A ring of 17 squares around 1/2 of a flux quantum

A B C D ·
E ○ ○ F ·
G ○ ○ H ·
I J K L M
N O P Q ·

A flux f = 1/2 threads the hole ○, and the lettered unit squares are field-free, with Neumann walls. Bound the lowest eigenvalue λ₁ of the continuum magnetic Laplacian.

Bounds, including those on the difference between two levels, are rounded outwards (lower ones down, upper ones up). Gaps and that difference come from the printed bounds.

For an upper bound, let ψ have constant modulus, and let its phase change only across the strips from the hole to the outside: B, C, E, F, G and H of length 1; JO and KP of length 2. They add like resistors, to Σ1/length = 7, so λ₁ ≤ π²/(17×7) ≤ 0.0830.

From below, split ψ into its means on the squares and a remainder, which costs at least π². That gives 1/λ₁ ≤ 1/a + 1/π², where a is the lowest level of the squares' graph Laplacian, with the phase π on IJ and NO. Less 0.0379, that matrix has these Gaussian pivots:

square | neighbours | diagonal | pivot
A | B E | 1.9621 | 1.962
B | A C | 1.9621 | 1.452
C | B D | 1.9621 | 1.274
D | C F | 1.9621 | 1.177
E | A G | 1.9621 | 1.112
F | D H | 1.9621 | 1.063
G | E I | 1.9621 | 1.022
H | F L | 1.9621 | 0.983
I | G J N | 2.9621 | 1.945
J | I K O | 2.9621 | 2.448
K | J L P | 2.9621 | 2.554
L | H K M Q | 3.9621 | 2.561
M | L | 0.9621 | 0.572
N | I O | 1.9621 | 1.321
O | J N P | 2.9621 | 1.316
P | K O Q | 2.9621 | 1.278
Q | L P | 1.9621 | 0.00084

All 17 are positive, so a > 0.0379 and λ₁ ≥ 0.0377. On Crouzeix–Raviart triangles of diameter h:

h | edges | Liu's bound | linear Ritz | gap/Ritz | time
1 | 116 | 0.0411 | 0.0486 | 15% | 10 ms
1/2 | 436 | 0.0429 | 0.0460 | 6.7% | 30 ms
1/4 | 1688 | 0.0437 | 0.0450 | 2.9% | 50 ms
1/8 | 6640 | 0.04411 | 0.04458 | 1.1% | 0.2 s

Given Liu's bound on a higher level, Lehmann–Goerisch with quartic elements encloses two.

f | graph bound | given | λ₁ | λ₂ | strips' bound
1/10 | 0.00212 | λ₃ ≥ 0.343 | 0.002477 to 0.002478 | 0.1996 to 0.1997 | π²/2975 ≤ 0.00332
1/5 | 0.00841 | λ₃ ≥ 0.386 | 0.009795 to 0.009796 | 0.1672 to 0.1674 | 4π²/2975 ≤ 0.0133
3/10 | 0.0183 | λ₃ ≥ 0.439 | 0.02146 to 0.02147 | 0.1344 to 0.1345 | 9π²/2975 ≤ 0.0299
2/5 | 0.0305 | λ₃ ≥ 0.494 | 0.03567 to 0.03568 | 0.1067 to 0.1068 | 16π²/2975 ≤ 0.0531
9/20 | 0.0355 | λ₃ ≥ 0.522 | 0.04175 to 0.04176 | 0.09719 to 0.09720 | 81π²/11900 ≤ 0.0672
1/2 | 0.0377 | λ₃ ≥ 0.541 | 0.04433 to 0.04434 | 0.09345 to 0.09346 | π²/119 ≤ 0.0830

At f = 1/2 they avoid crossing by 0.0491 to 0.0492, and the lower quartic state has these probabilities, in percent and uncertified:

0.9 0.1 0.4 1.5   ·
2.4   ○   ○ 3.3   ·
5.0   ○   ○ 6.1   ·
7.7 8.7 9.1 8.6 9.0
8.9 9.3 9.5 9.5   ·